Weighted cluster bounds for the t–J model on a chain with four-rings and five sites per cell at n = 7/10

Spin-½ electrons move on an infinite one-dimensional lattice with sites A, B, C, D and E in each cell, and the operators c are projected so that no site is doubly occupied. Each cell's bonds, with the far end's cell offset in brackets, are of three types:
  α: A–C, B–C
  β: A–E, B–E
  γ: C–D, C–D(1)
Coordination numbers are 2 for A, B, D and E, and 4 for C.

  H = Σ_bonds [−t T_ij + J(S_i·S_j − (1/4) n_i n_j)],

with T_ij = Σ_σ (c†_iσ c_jσ + h.c.), n_i = n_i↑ + n_i↓ and S_i the spin at i. Here t = 1 and J = 0.4. There are n = 7/10 electrons per site, or 7/2 per cell, and e is the ground-state energy per site. How well do clusters of 2 to 10 sites bound e from below?

Bounds are rounded outwards (lower ones down, upper ones up), and levels are rounded down unless marked “about”; a tiny safety margin can shift even round values. Unless stated otherwise, gaps and percentages come from the printed numbers.

Single bonds. Sharing each site's terms equally among its bonds writes H − μ Σ n_i, with μ = 1.2, as a sum of two-site operators h.
  α, 2 per cell (1 = A, 2 = C): h = −T_12 + 0.4 S_1·S_2 − 0.1 n_1 n_2 − 0.6 n_1 − 0.3 n_2. With N = 0 to 2 electrons the lowest levels are 0, −0.45 − 0.05√409 ≥ −1.4612 and −1.3.
  β, 2 per cell (1 = A, 2 = E): h = −T_12 + 0.4 S_1·S_2 − 0.1 n_1 n_2 − 0.6(n_1 + n_2). The levels are 0, −1.6 and −1.6.
  γ, 2 per cell (1 = C, 2 = D): h = −T_12 + 0.4 S_1·S_2 − 0.1 n_1 n_2 − 0.3 n_1 − 0.6 n_2. The levels are 0, −0.45 − 0.05√409 ≥ −1.4612 and −1.3.
A cell has ⟨Σ n_i⟩ = 3.5, so e ≥ [2 × (−1.4612) + 2 × (−1.6) + 2 × (−1.4612) + 1.2 × 3.5]/5 ≥ −0.9690.

Upper bounds come from trial states. Uncorrelated sites, filled at random, have energy −0.0588. A Fermi sea with one fixed spin direction on each site (a net spin of 0.35 per site) gives e ≤ −0.5612. Matrix-product states of bond dimension 16, 40 and 100 give e ≤ −0.6636, −0.6694 and −0.6706. A gap is the distance from a lower bound to −0.6706, relative to the energy −0.0588 + 0.6706 = 0.6118 gained over the uncorrelated sites.

Anderson's clusters. Averaging a ground state over the lattice's symmetries keeps its energy and gives equivalent terms equal means. The equivalent sites are A ~ B. So if a cluster operator h has the same total coefficient, for each type of term, as one cell of H − μ Σ n_i, then 5e − 3.5μ = ⟨h⟩, which is at least the lowest level λ of h over all sectors of particle number and Sᶻ. Each bound has its own best μ, and a cluster's means refer to a mixture of the lowest states of h with the right density. Several clusters (I, II, …) may share h, and then their λ add. In equal sharing, each of them counts once for every symmetric copy that it has per cell. The table gives the lower bound on e when each total is shared equally, and when the shares are optimized. Sites are named by position, so B1 is site B of cell 1.
row | sites | shape | bonds | largest sector | equal weights | optimized | gap | seconds
(a) | A0 C0 E0; A0 C0 D0 | path; path | 1α 1β; 1α 1γ | 6 | −0.9592 | −0.9267 | 42% | <0.1
(b) | A0 C0 E0; C0 C1 D1 | path; path | 1α 1β; 2γ | 6 | −0.9276 | −0.9202 | 41% | <0.1
(c) | A0 C0 D0 E0 | path | 1α 1β 1γ | 12 | −0.8321 | −0.8321 | 26% | <0.1
(d) | A0 B0 C0 D0 E0 | 4-ring, one dangling site | 2α 2β 1γ | 30 | −0.7560 | −0.7560 | 14% | <0.1
(e) | A0 B0 C0 D0 E0 D1 | 4-ring, two dangling sites | 2α 2β 2γ | 90 | −0.7155 | −0.7155 | 7.3% | <0.1
(f) | A0 B0 C0 D0 E0 C1 D1 | 4-ring, three dangling sites | 2α 2β 3γ | 210 | −0.7217 | −0.6952 | 4.0% | 0.3
(g) | A0 B0 C0 E0 A1 B1 C1 D1 | 4-ring, four dangling sites | 4α 2β 2γ | 560 | −0.7558 | −0.7149 | 7.2% | 0.6
(h) | C0 A1 B1 C1 D1 E1 C2 D2 | 4-ring, four dangling sites | 2α 2β 4γ | 560 | −0.7293 | −0.6882 | 2.9% | 0.5
(i) | A0 B0 C0 E0 A1 B1 C1 D1 E1 | two 4-rings | 4α 4β 2γ | 1680 | −0.7129 | −0.7129 | 6.9% | 0.4
(j) | A0 B0 C0 D0 E0 A1 B1 C1 D1 E1 | two 4-rings, one dangling site | 4α 4β 3γ | 4200 | −0.6965 | −0.6892 | 3.0% | 4
With equal weights (f), (g) and (h) each lose to some smaller cluster. Optimized, (f) with 7 sites beats every equal-weight row.

Number the sites as listed, from 1. Row (a) has bonds α 12, β 13 in I and α 12, γ 23 in II. Its optimized weights, at μ = 1.68, round to
  h on I = −0.48 T_12 − 2 T_13 + 1.01 S_1·S_2 + 0.8 S_1·S_3 + 0.02 n_1 n_2 − 0.2 n_1 n_3 − 1.53 n_1 − 0.07 n_2 − 1.68 n_3.
  h on II = −1.52 T_12 − 2 T_23 − 0.21 S_1·S_2 + 0.8 S_2·S_3 − 0.22 n_1 n_2 − 0.2 n_2 n_3 − 1.83 n_1 − 1.61 n_2 − 1.68 n_3.
With 0, 1, 2, … electrons the lowest levels are about 0.00, −3.64, −4.367, −4.374 on I; 0.00, −4.19, −6.146, −6.149 on II. The proved minima give e ≥ [−4.3741 − 6.1491 + 1.68 × 3.5]/5 ≥ −0.9287. A separate certificate, not shown, has less rounded coefficients, and its own minima over all particle numbers give −0.9267.

Row (b) has bonds α 12, β 13 in I and γ 13 23 in II. Its optimized weights, at μ = 1.57, round to
  h on I = −2 T_12 − 2 T_13 + 0.8 S_1·S_2 + 0.8 S_1·S_3 − 0.2 n_1 n_2 − 0.2 n_1 n_3 − 3.14 n_1 − 1.34 n_2 − 1.57 n_3.
  h on II = −2(T_13 + T_23)/2 + 0.8(S_1·S_3 + S_2·S_3)/2 − 0.2(n_1 n_3 + n_2 n_3)/2 − 0.23(n_1 + n_2)/2 − 1.57 n_3.
The levels are about 0.00, −5.25, −7.247, −7.250 on I; 0.00, −2.43, −2.849, −2.40 on II. The proved minima give e ≥ [−7.2501 − 2.8488 + 1.57 × 3.5]/5 ≥ −0.9208. A separate certificate with less rounded coefficients gives −0.9202.

Row (h) has bonds α 24 34, β 26 36, γ 15 45 48 78. In its certificate, at μ = 1.02, h is the sum over rows of the coefficient times the average of the operators.
operators | equal share | mean at equal shares (uncertified) | optimized coefficient, rounded
T_ij on γ bonds, total −2:
  T_15, T_78 | 1/2 | 0.13 | −0.62
  T_45, T_48 | 1/2 | 0.42 | −1.38
S_i·S_j on γ bonds, total 0.8:
  S_1·S_5, S_7·S_8 | 1/2 | −0.63 | 0.1
  S_4·S_5, S_4·S_8 | 1/2 | −0.05 | 0.7
n_i n_j on γ bonds, total −0.2:
  n_1 n_5, n_7 n_8 | 1/2 | 0.85 | −0.39
  n_4 n_5, n_4 n_8 | 1/2 | 0.40 | 0.19
n_i on C, total −1.02:
  n_1, n_7 | 2/3 | 0.96 | 0.14
  n_4 | 1/3 | 0.50 | −1.16
The terms that leave no choice add −2(T_24 + T_34)/2 − 2(T_26 + T_36)/2 + 0.8(S_2·S_4 + S_3·S_4)/2 − 0.2(n_2 n_4 + n_3 n_4)/2 + 0.8(S_2·S_6 + S_3·S_6)/2 − 0.2(n_2 n_6 + n_3 n_6)/2 − 2.04(n_2 + n_3)/2 − 1.02(n_5 + n_8)/2 − 1.02 n_6.
The levels are about 0.00, −3.17, −5.40, −6.26, −6.89, −7.010, −7.011, −6.980, −6.69. The proved minimum gives e ≥ [−7.0112 + 1.02 × 3.5]/5 ≥ −0.6883. A separate certificate with less rounded coefficients gives −0.6882. Equal weights let ⟨S_4·S_5⟩ exceed ⟨S_1·S_5⟩ by 0.58, and the optimum brings both to about −0.17.

Reweighting (h) gains 0.0411, or 70% of its gap at equal weights. By the unrounded bounds of separate runs, reweighting only S_i·S_j gives 68% of that gain, only n_i gives 64%, only n_i n_j gives 55% and only T_ij gives 27%. Reweighting all but S_i·S_j gives 80%, all but n_i gives 98%, all but n_i n_j gives over 99% and all but T_ij gives 97%.

The gap 0.0176 of (h) splits among the terms of H by the difference of their uncertified means:
term | coefficient per site | mean in the bound | in the best trial state | part of the gap
T_ij on α bonds | −0.4 | 0.40864 | 0.40363 | 0.0020
T_ij on β bonds | −0.4 | 0.54740 | 0.57927 | −0.0127
T_ij on γ bonds | −0.4 | 0.45884 | 0.40017 | 0.0235
S_i·S_j on α bonds | 0.16 | −0.08325 | −0.07395 | 0.0015
n_i n_j on α bonds | −0.04 | 0.42542 | 0.42480 | 0.00002
S_i·S_j on β bonds | 0.16 | −0.18673 | −0.16337 | 0.0037
n_i n_j on β bonds | −0.04 | 0.39451 | 0.36503 | 0.0012
S_i·S_j on γ bonds | 0.16 | −0.17236 | −0.17245 | −0.00001
n_i n_j on γ bonds | −0.04 | 0.46498 | 0.50544 | −0.0016

Result: −0.6882 ≤ e ≤ −0.6706, a gap of 2.9%. The lower bound comes from the separate certificate for row (h). The best mean-field energy found, −0.5612, is too high by 0.1094 to 0.1270.